Second-order bounds on the electric field gradient at S3 in the tetrathiafulvalene radical cation

The tetrathiafulvalene radical cation, C₆H₄S₄⁺, has the SMILES C1=CSC(=C2SC=CS2)S1 when neutral, whose order numbers its heavy atoms. It is held planar, with these (y, z) in Å and their images under y → −y and z → −z: C1 (0.67, −3.14), S3 (−1.43, −1.62), C4 (0, −0.70). Hydrogens lie on the outer bisectors, with C–H = 1.09 Å. Ĥ is the Coulomb Hamiltonian of 11 of its 13 valence π electrons (92 electrons in all are frozen) in 9 orbitals: π₂² π₃² π₄² π₅² π₆² π₇¹ of Hartree–Fock (ROHF) in 6-31G, and the 3 virtual π combinations closest to the STO-3G space. Its rounded integrals define a finite-basis problem, not the continuum one. Energies are in Eh, with totals counted from E(ROHF) = −1818.989 Eh. The spin-averaged Fock levels are π₂ −0.709, π₃ −0.595, π₄ −0.585, π₅ −0.572, π₆ −0.507, π₇ −0.306 (18% each on C4 and C5), π₈ 0.038 (38% each on C4 and C5), π₉ 0.081 and π₁₀ 0.082. Percentages are uncertified weights of orbitals on atoms and, below, of vectors in excitations i → a of the ROHF determinant (only the largest are listed).

ψ is the lowest of 1512 ²B₃u states (in D₂h), and A is the electric field gradient at S3, Σq(3x² − r²)/r⁵ over all other charges q, about that nucleus, averaged over its D₂h images (in a.u.). Operators are projected on these states. Enclose ⟨A⟩ in ψ with a width quadratic in the error of the trial states φ: configuration interaction truncated by excitation rank. A sharp floor under the second level may be used. Bounds are rounded outwards. Widths are taken from the printed bounds; other table entries, intermediate steps and diagnostics use unrounded values.

As exceptions, shares of the width and ratios quoted in the text come from the printed numbers. The bound s on the sine of φ's angle to ψ is rounded up.

The one-electron matrix of A has the rounded eigenvalues −1.193, −1.127, −1.076, −0.595, 0.005, 0.007 (×3), 0.011, and the nuclei and frozen electrons add 4.018. Filling the unrounded ones from either end with 6 up spins and 5 down spins gives A₋ = −3.95 ≤ A ≤ A₊ = 3.5. The second ²B₃u level (78% π₃ → π₇), rounded down, is β = 0.133. A verified Cholesky factorization of Ĥ − β plus a rank-one term proves that only ψ lies below it (this step needs the whole matrix, and is not timed below). Let E and a be the means in φ, r = (Ĥ − E)φ, σ = ‖r‖ and f = (A − a)φ. By Temple and Eckart, the sine of φ's angle to ψ is at most s = σ/√(σ² + (β − E)²).

For x ⊥ φ, subtracting [Ĥ, |x⟩⟨φ| − |φ⟩⟨x|] from A leaves ⟨A⟩ unchanged since ψ is an eigenstate (the hypervirial theorem). In φ, the mean becomes a′ = a − 2⟨r, x⟩ and the spread ρ = ‖f − Kx‖, where K is Ĥ − E projected off φ. Splitting ψ along and across φ then puts ⟨A⟩ between a′ ∓ 2sρ + s²(A∓ − a′ ∓ 2σ‖x‖), and solving Kx ≈ f removes the term linear in s.

CISDTQ5 has E = −0.0623 and σ = 0.005795, so s = 0.005795/√(0.005795² + 0.1953²) ≈ 0.0297. It has a = −1.87136, ‖f‖ = 1.080 and ⟨r, f⟩ = 6.27×10⁻⁶. On f, K has mean 0.45738 and root mean square 0.47442, so the best multiple is x = (0.45738/0.47442²) f = 2.03 f, with ρ = 1.080×√(1 − (0.45738/0.47442)²) ≈ 0.287. With x minimizing ρ among m vectors f, Kf, …:
m | ms | ρ | ‖x‖ | a′ | 2sρ | lower | upper
0 | – | 1.08 | 0 | −1.87136 | 0.0641 | −1.94 | −1.80
1 | 6 | 0.287 | 2.20 | −1.87139 | 0.0170 | −1.891 | −1.849
2 | 12 | 0.125 | 2.44 | −1.87128 | 0.00743 | −1.881 | −1.859
4 | 20 | 0.0376 | 2.55 | −1.87130 | 0.00223 | −1.876 | −1.864
8 | 28 | 0.00307 | 2.56 | −1.87131 | 0.000182 | −1.8734 | −1.8663
16 | 41 | 7.35×10⁻⁵ | 2.56 | −1.87131 | 4.36×10⁻⁶ | −1.8732 | −1.8665

At m = 8 the bounds are −1.87131 − 0.000182 − 0.000880×(2.079 + 0.030) and −1.87131 + 0.000182 + 0.000880×(5.371 + 0.030). The two terms in ρ are then 5.1% of the width, against 92% at m = 0. The last x is 30% π₆ → π₈, 23% π₅ → π₁₀ and 19% π₄ → π₉, and its largest contributions to a′ − a are 1.5×10⁻⁵ (π₃² π₄ π₅ π₆² → π₇ π₈ π₉² π₁₀²), 6.0×10⁻⁶ (π₂ π₃² π₄ π₅ π₆ → π₇ π₈ π₉² π₁₀²) and 5.7×10⁻⁶ (π₃² π₅² π₆² → π₈² π₉² π₁₀²).

Diagonalization gives −1.871308, from which these errors are counted. Each row uses the first m within 15% of its best width (before clipping to A's range), and the last column divides its width by 0.0259, the distance from ROHF's −1.8972 to the uncertified true −1.8713 (A₋ or A₊ marks a bound no better than that):
φ | dimension | σ | s | error of a | of the last a′ | width at m = 0 | m used | lower | upper | relative width
ROHF | 1 | 0.218 | 0.854 | −0.026 | 0.013 | 7.5 | 1 | A₋ | A₊ | 290
CIS | 10 | 0.214 | 0.847 | −0.024 | 0.014 | 7.5 | 2 | A₋ | 3.2 | 280
CISD | 105 | 0.0653 | 0.322 | −0.0064 | 5.0×10⁻⁵ | 2.2 | 4 | −2.16 | −1.24 | 36
CISDT | 449 | 0.0589 | 0.293 | −0.0018 | 0.00016 | 2.0 | 4 | −2.11 | −1.35 | 29
CISDTQ | 1002 | 0.00975 | 0.0499 | −0.00024 | −6.1×10⁻⁶ | 0.24 | 8 | −1.877 | −1.857 | 0.77
CISDTQ5 | 1389 | 0.00580 | 0.0297 | −5.7×10⁻⁵ | −2.6×10⁻⁶ | 0.14 | 8 | −1.8734 | −1.8663 | 0.27
CISDTQ56 | 1502 | 0.000438 | 0.00225 | 8.3×10⁻⁷ | −2.0×10⁻⁸ | 0.0098 | 16 | −1.871319 | −1.871280 | 0.0015

From CIS to CISDTQ56, s falls 380-fold, the plain width 770-fold and the corrected one 180000-fold. The ROHF value, −1.8971666, is first excluded by CISDTQ, and CISDTQ56 proves that correlation in this space raises ⟨A⟩ by 0.025847 to 0.025887 a.u. ⟨A⟩ is negative, as CISD is the first to prove. Of the uncertified shift, 0.0259, changes of occupation (chiefly π₃ −0.057, π₆ −0.056, π₈ +0.025, π₉ +0.063 and π₁₀ +0.062) supply 0.0145. The other 0.0114 is off-diagonal, A_pq times the density matrix, with its largest terms from π₂–π₈ (2×0.448×0.0208 ≈ 0.019), π₂–π₆ (2×0.381×(−0.0224) ≈ −0.017) and π₆–π₈ (2×0.357×0.0105 ≈ 0.0075).